Two-sided bounds for a Dirac particle in a Coulomb potential with a Gaussian well

In the continuum in two dimensions (ħ = c = 1, unit mass), the radial Dirac equations are G′ + κG/r = (1 + E − V)F and F′ − κF/r = (1 − E + V)G, with V = −0.3/r − 0.3e^(−0.5r²). The less singular solution is taken at r = 0. Bound the lowest level above −1 for κ = −1/2, κ = −3/2 and κ = 1/2. Errors are relative to the binding energy 1 − E.

Bounds are rounded outwards (lower ones down, upper ones up). Errors come from the printed numbers.

Eliminating F shows that Q = ∫[(G′ + κG/r)²/(1 + E − V) + (1 − E + V)G²] dr vanishes on an eigenfunction. Its denominator is positive for E > −1, as V ≤ 0. Completing the square with any guess y(r) for −F/G gives Q ≥ ∫(1 + y²)(L − E)G² dr, where L = V + (1 − y² + y′ − 2κy/r)/(1 + y²). So E ≥ inf L. Since Q falls as E rises, any G with Q < 0 at a trial energy under 1 puts a level below it (Talman's minimax). Averages are taken in G². From a simple start, and with coefficients from convex optimization, each step adds the term that does best and can be rounded and proved in interval arithmetic, with near ties going to the shorter formula. A few of the others, picked by rank, are compared with it, using unrounded and uncertified optima. The tables give L at a few radii, the lower bound's error, and the time to round and prove it. Errors are measured from the middle of a validated node count's interval.

Take κ = −1/2.
1. With y = 0.4, L = V + (0.84 + 0.4/r)/1.16 ≥ 0.547, tightest at r ≈ 0.56.
2. Adding r/(4 + r²) removes 75% of the error. That gain would be 94% as large with e^(−r) and 33% with r/(0.2 + r). With y = 1/3 + 0.5r/(4 + r²), y′ + y/r = 1/(3r) + 4/(4 + r²)² and L ≥ 0.617, tightest at r ≈ 0.99.
3. Adding r/(1 + r²) removes 84% of the error. That gain would be 96% as large with r e^(−r) and 28% with e^(−0.2r). With y = 1/3 + 0.7r/(4 + r²) − 0.0828r/(1 + r²), y′ + y/r = 1/(3r) + 5.6/(4 + r²)² − 0.1656/(1 + r²)² and L ≥ 0.6367, tightest at r ≈ 0.27 and 1.3.
4. Adding r/√(4 + r²) removes 57% of the error. That gain would be 99% as large with r/(25 + r²) and 7.7% with e^(−5r). With y = 1/3 + 0.53r/(4 + r²) − 0.069r/(1 + r²) + 0.0635r/√(4 + r²), y′ + y/r = 1/(3r) + 4.24/(4 + r²)² − 0.138/(1 + r²)² + 0.0635(8 + r²)/(4 + r²)^(3/2) and L ≥ 0.6388, tightest at r ≈ 0.34, 1.2 and 3.4.
A node count gives 0.640391 < E < 0.640392.
step | L(0.07) | L(0.37) | L(0.94) | L(1.9) | L(4) | error | time
1 | 1.065 | 0.565 | 0.579 | 0.698 | 0.735 | 26% | 20 ms
2 | 0.692 | 0.652 | 0.617 | 0.648 | 0.687 | 6.5% | 70 ms
3 | 0.6430 | 0.6375 | 0.6390 | 0.6417 | 0.6635 | 1.0% | 0.1 s
4 | 0.6475 | 0.6389 | 0.6397 | 0.6422 | 0.6403 | 0.44% | 0.2 s
G = √r e^(−0.93r) has ⟨V⟩ ≈ −0.737829 and ⟨0.93²/(1.6488 − V)⟩ ≈ 0.386563, whose sum is below −0.3512, so E ≤ 0.6488 (2.3%). G = r^0.41 e^(−0.817r) has ⟨V⟩ ≈ −0.7744983 and ⟨(0.09/r + 0.817)²/(1.64074 − V)⟩ ≈ 0.4152291, whose sum is below −0.35926, so E ≤ 0.64074 (0.097%). The Schrödinger equation gives about 0.6759, rest mass included, which these bounds exclude even without the node count.

Take κ = −3/2.
1. With y = 0.165, L = V + (0.972775 + 0.495/r)/1.027225 ≥ 0.9469, tightest at r ≈ 1.0 and ∞.
2. Adding r/(1 + r²) removes 92% of the error. That gain would be 98% as large with e^(−0.5r). With y = 0.102 + 0.184r/(1 + r²), y′ + 3y/r = 0.306/r + 0.368(2 + r²)/(1 + r²)² and L ≥ 0.9752, tightest at r ≈ 1.5 and 8.5.
3. Adding r e^(−r) removes 60% of the error. That gain would be 56% as large with r/(25 + r²). With y = 0.106 + 0.1r/(1 + r²) + 0.12r e^(−r), y′ + 3y/r = 0.318/r + 0.2(2 + r²)/(1 + r²)² + 0.12(4 − r)e^(−r) and L ≥ 0.97672, tightest at r ≈ 5.2 and 13.
A node count gives 0.9777155 < E < 0.9777156.
step | L(2) | L(4.2) | L(7.9) | L(13) | L(20) | error | time
1 | 0.9973 | 0.9903 | 0.9700 | 0.9610 | 0.9561 | 138% | 10 ms
2 | 0.9837 | 0.9800 | 0.9752 | 0.9757 | 0.9766 | 11% | 0.1 s
3 | 0.97974 | 0.97724 | 0.97687 | 0.97674 | 0.97686 | 4.5% | 0.1 s
G = r^(3/2) e^(−0.23r) has ⟨V⟩ ≈ −0.0479768 and ⟨0.23²/(1.97815 − V)⟩ ≈ 0.0261196, whose sum is below −0.02185, so E ≤ 0.97815 (1.9%). G = r^1.26 e^(−0.202r) has ⟨V⟩ ≈ −0.05099535 and ⟨(0.24/r + 0.202)²/(1.977777 − V)⟩ ≈ 0.02877198, whose sum is below −0.022223, so E ≤ 0.977777 (0.28%).

Take κ = 1/2.
1. With y = 0.143 − 0.628/(0.2 + r), y′ − y/r = −0.143/r + 3.14(1 + 10r)/(r(1 + 5r)²) and L ≥ 0.9546, tightest at r ≈ 1.4 and 9.0.
2. Adding r e^(−2r) removes 40% of the error. That gain would be 90% as large with r/(0.04 + r²). With y = 0.12 − 0.6/(0.2 + r) − 0.4r e^(−2r), y′ − y/r = −0.12/r + 3(1 + 10r)/(r(1 + 5r)²) + 0.8r e^(−2r) and L ≥ 0.9606, tightest at r ≈ 1.1 and 6.3.
3. Adding r e^(−5r) removes 48% of the error. That gain would be 79% as large with e^(−2r). With y = 0.1 − 0.601/(0.2 + r) − 0.5r e^(−2r) − 2r e^(−5r), y′ − y/r = −0.1/r + 3.005(1 + 10r)/(r(1 + 5r)²) + r e^(−2r) + 10r e^(−5r) and L ≥ 0.9649, tightest at r ≈ 1.2 and 5.4.
A node count gives 0.969572 < E < 0.969573.
step | L(0.6) | L(2.4) | L(5.3) | L(9.7) | L(20) | error | time
1 | 1.1182 | 0.9716 | 0.9570 | 0.9547 | 0.9563 | 49% | 0.2 s
2 | 1.0167 | 0.9790 | 0.9610 | 0.9620 | 0.9658 | 29% | 0.2 s
3 | 0.9921 | 0.9794 | 0.9650 | 0.9681 | 0.9731 | 15% | 0.2 s
G = r^(3/2) e^(−0.31r) has ⟨V⟩ ≈ −0.067012 and ⟨(2/r − 0.31)²/(1.9744 − V)⟩ ≈ 0.041328, whose sum is below −0.0256, so E ≤ 0.9744 (16%). G = r^0.89 e^(−0.226r) has ⟨V⟩ ≈ −0.0883778 and ⟨(1.39/r − 0.226)²/(1.96993 − V)⟩ ≈ 0.0583032, whose sum is below −0.03007, so E ≤ 0.96993 (1.2%).

Without the node counts, the best bounds above put E(−3/2) − E(−1/2) between 0.3359 and 0.3390, and E(1/2) − E(−3/2) between −0.0129 and −0.0067, which fixes the sign of this spin–orbit splitting.